The order of levels in a quadratic-plus-quartic potential in two dimensions

(a) A particle in two dimensions has H = −∇² + V with V = r⁴/2 + r²/2 (ħ²/2m = 1). Let E(n, ℓ) be the level with n radial nodes and angular momentum ℓ ≥ 0. Place E(1, 0) among the nodeless levels E(0, ℓ).
(b) As in (a), with V = r⁴/2 + 2r².
(c) As in (a), with V = r⁴/2 + 9r².

Bounds are rounded outwards (lower ones down, upper ones up). Percentages come from the rounded numbers as printed.

(a) Sector ℓ = 0. Here ∇²ψ = ψ″ + ψ′/r, with weight r. The harmonic potential V₀ = 9r²/4 has levels eₙ = (3/2)(4n + 2). Since
  V − V₀ + 49/32 = r⁴/2 − 7r²/4 + 49/32 = (1/2)(r² − 7/4)² ≥ 0
min–max gives E(1, 0) ≥ 9 − 49/32 = 239/32.

Take φ = e^(−5r²/6) and the orthogonal χ = (r² − 3/5)φ. Matrix elements are taken as (g, Hh) = ∫(g′h′ + Vgh). Averaging over the normalized φ², ⟨rⁿ⁺²⟩/⟨rⁿ⟩ = 3(n + 2)/10, so ⟨r²⟩ = 3/5, ⟨r⁴⟩ = 18/25, ⟨r⁶⟩ = 162/125 and ⟨r⁸⟩ = 1944/625. Then
  (φ, Hφ) = ⟨r⁴/2 + 59r²/18⟩ = 9/25 + 59/30 = 349/150
  (φ, Hχ) = ⟨r⁶/2 + 134r⁴/45 − 53r²/10⟩ = 81/125 + 268/125 − 159/50 = −97/250
  (χ, Hχ) = ⟨r⁸/2 + 241r⁶/90 − 521r⁴/50 + 459r²/50⟩ = 972/625 + 2169/625 − 4689/625 + 1377/250 = 3789/1250
  ‖χ‖² = ⟨r⁴ − 6r²/5 + 9/25⟩ = 18/25 − 18/25 + 9/25 = 9/25
The Ritz values solve (E − 349/150)(E − 421/50) = 9409/22500, so E(0, 0) ≤ 403/75 − √((457/150)² + 9409/22500) < 2.26 and E(1, 0) ≤ 403/75 + √((457/150)² + 9409/22500) < 8.49.

Sector ℓ = 1, where ψ = rf(r) times a harmonic and the weight is r³. The state f = e^(−ar²/2) has ⟨rⁿ⁺²⟩/⟨rⁿ⟩ = (n + 4)/(2a), and kinetic energy 2a. So ⟨H⟩ = 2a + 3/a² + 1/a, which has a minimum near a = 1.56, and a = 3/2 gives E(0, 1) ≤ 3 + 4/3 + 2/3 = 5.

Sector ℓ = 3, where ψ = r³f(r) times a harmonic and the weight is r⁷. Here H ≥ inf U with U = V + div W − W² and div W = W′ + 7W/r. For W = 3r/2,
  div W = 12 and W² = 9r²/4
  U = r⁴/2 − 7r²/4 + 12
  U − 335/32 = r⁴/2 − 7r²/4 + 49/32 = (1/2)(r² − 7/4)² ≥ 0
so E(0, 3) ≥ 335/32 > 10.46.

So E(0, 1) < E(1, 0) < E(0, 3), with 7.46 ≤ E(1, 0) ≤ 8.49, a width of 17% of its numerical height above E(0, 0). These bounds don't place E(0, 2). Numerically (uncertified), E(1, 0) ≈ 8.422, E(0, 0) ≈ 2.249, E(0, 1) ≈ 4.962, E(0, 2) ≈ 8.016 and E(0, 3) ≈ 11.346.

(b) Sector ℓ = 0. Here ∇²ψ = ψ″ + ψ′/r, with weight r. The harmonic potential V₀ = 81r²/25 has levels eₙ = (9/5)(4n + 2). Since
  V − V₀ + 4/5 = r⁴/2 − 31r²/25 + 4/5 = (1/2)(r² − 31/25)² + 39/1250 ≥ 0
min–max gives E(1, 0) ≥ 54/5 − 4/5 = 10.

Take φ = e^(−r²) and the orthogonal χ = (r² − 1/2)φ. Averaging over the normalized φ², ⟨rⁿ⁺²⟩/⟨rⁿ⟩ = (n + 2)/4, so ⟨r²⟩ = 1/2, ⟨r⁴⟩ = 1/2, ⟨r⁶⟩ = 3/4 and ⟨r⁸⟩ = 3/2. Then
  (φ, Hφ) = ⟨r⁴/2 + 6r²⟩ = 1/4 + 3
  (φ, Hχ) = ⟨r⁶/2 + 23r⁴/4 − 7r²⟩ = 3/8 + 23/8 − 7/2 = −1/4
  (χ, Hχ) = ⟨r⁸/2 + 11r⁶/2 − 111r⁴/8 + 19r²/2⟩ = 3/4 + 33/8 − 111/16 + 19/4 = 43/16
  ‖χ‖² = ⟨r⁴ − r² + 1/4⟩ = 1/2 − 1/2 + 1/4 = 1/4
The Ritz values solve (E − 13/4)(E − 43/4) = 1/4, so E(0, 0) ≤ 7 − √((15/4)² + 1/4) = 7 − √229/4 < 3.22 and E(1, 0) ≤ 7 + √((15/4)² + 1/4) = 7 + √229/4 < 10.79.

Sector ℓ = 1, where ψ = rf(r) times a harmonic and the weight is r³. The state f = e^(−ar²/2) has ⟨rⁿ⁺²⟩/⟨rⁿ⟩ = (n + 4)/(2a), and kinetic energy 2a. So ⟨H⟩ = 2a + 3/a² + 4/a, which has a minimum near a = 1.89, and a = 2 gives E(0, 1) ≤ 4 + 3/4 + 2 = 27/4 = 6.75.

Sector ℓ = 3, where ψ = r³f(r) times a harmonic and the weight is r⁷. Here H ≥ inf U with U = V + div W − W² and div W = W′ + 7W/r. For W = 2r,
  div W = 16 and W² = 4r²
  U = r⁴/2 − 2r² + 16
  U − 14 = r⁴/2 − 2r² + 2 = (1/2)(r² − 2)² ≥ 0
so E(0, 3) ≥ 14.

So E(0, 1) < E(1, 0) < E(0, 3), with 10.00 ≤ E(1, 0) ≤ 10.79, a width of 10% of its numerical height above E(0, 0). These bounds don't place E(0, 2). Numerically (uncertified), E(1, 0) ≈ 10.753, E(0, 0) ≈ 3.213, E(0, 1) ≈ 6.723, E(0, 2) ≈ 10.480 and E(0, 3) ≈ 14.451.

(c) Sector ℓ = 0. Here ∇²ψ = ψ″ + ψ′/r, with weight r. The harmonic potential V₀ = 361r²/36 has levels eₙ = (19/6)(4n + 2). Since
  V − V₀ + 8/15 = r⁴/2 − 37r²/36 + 8/15 = (1/2)(r² − 37/36)² + 67/12960 ≥ 0
min–max gives E(1, 0) ≥ 19 − 8/15 = 277/15.

Take φ = e^(−13r²/8) and the orthogonal χ = (r² − 4/13)φ. Averaging over the normalized φ², ⟨rⁿ⁺²⟩/⟨rⁿ⟩ = 2(n + 2)/13, so ⟨r²⟩ = 4/13, ⟨r⁴⟩ = 32/169, ⟨r⁶⟩ = 384/2197 and ⟨r⁸⟩ = 6144/28561. Then
  (φ, Hφ) = ⟨r⁴/2 + 313r²/16⟩ = 16/169 + 313/52 = 4133/676
  (φ, Hχ) = ⟨r⁶/2 + 4037r⁴/208 − 651r²/52⟩ = 192/2197 + 8074/2197 − 651/169 = −197/2197
  (χ, Hχ) = ⟨r⁸/2 + 4005r⁶/208 − 8447r⁴/338 + 1665r²/169⟩ = 3072/28561 + 96120/28561 − 135152/28561 + 6660/2197 = 50620/28561
  ‖χ‖² = ⟨r⁴ − 8r²/13 + 16/169⟩ = 32/169 − 32/169 + 16/169 = 16/169
The Ritz values solve (E − 4133/676)(E − 12655/676) = 38809/456976, so E(0, 0) ≤ 4197/338 − √((4261/676)² + 38809/456976) < 6.108 and E(1, 0) ≤ 4197/338 + √((4261/676)² + 38809/456976) < 18.728.

Sector ℓ = 1, where ψ = rf(r) times a harmonic and the weight is r³. The state f = e^(−ar²/2) has ⟨rⁿ⁺²⟩/⟨rⁿ⟩ = (n + 4)/(2a), and kinetic energy 2a. So ⟨H⟩ = 2a + 3/a² + 18/a, which has a minimum near a = 3.15, and a = 3 gives E(0, 1) ≤ 6 + 1/3 + 6 = 37/3 < 12.334.

Sector ℓ = 3, where ψ = r³f(r) times a harmonic and the weight is r⁷. Here H ≥ inf U with U = V + div W − W² and div W = W′ + 7W/r. For W = 13r/4,
  div W = 26 and W² = 169r²/16
  U = r⁴/2 − 25r²/16 + 26
  U − 99/4 = r⁴/2 − 25r²/16 + 5/4 = (1/2)(r² − 25/16)² + 15/512 ≥ 0
so E(0, 3) ≥ 99/4 = 24.75.

So E(0, 1) < E(1, 0) < E(0, 3), with 18.466 ≤ E(1, 0) ≤ 18.728, a width of 2.1% of its numerical height above E(0, 0). These bounds don't place E(0, 2). Numerically (uncertified), E(1, 0) ≈ 18.7208, E(0, 0) ≈ 6.1069, E(0, 1) ≈ 12.3155, E(0, 2) ≈ 18.6213 and E(0, 3) ≈ 25.0204.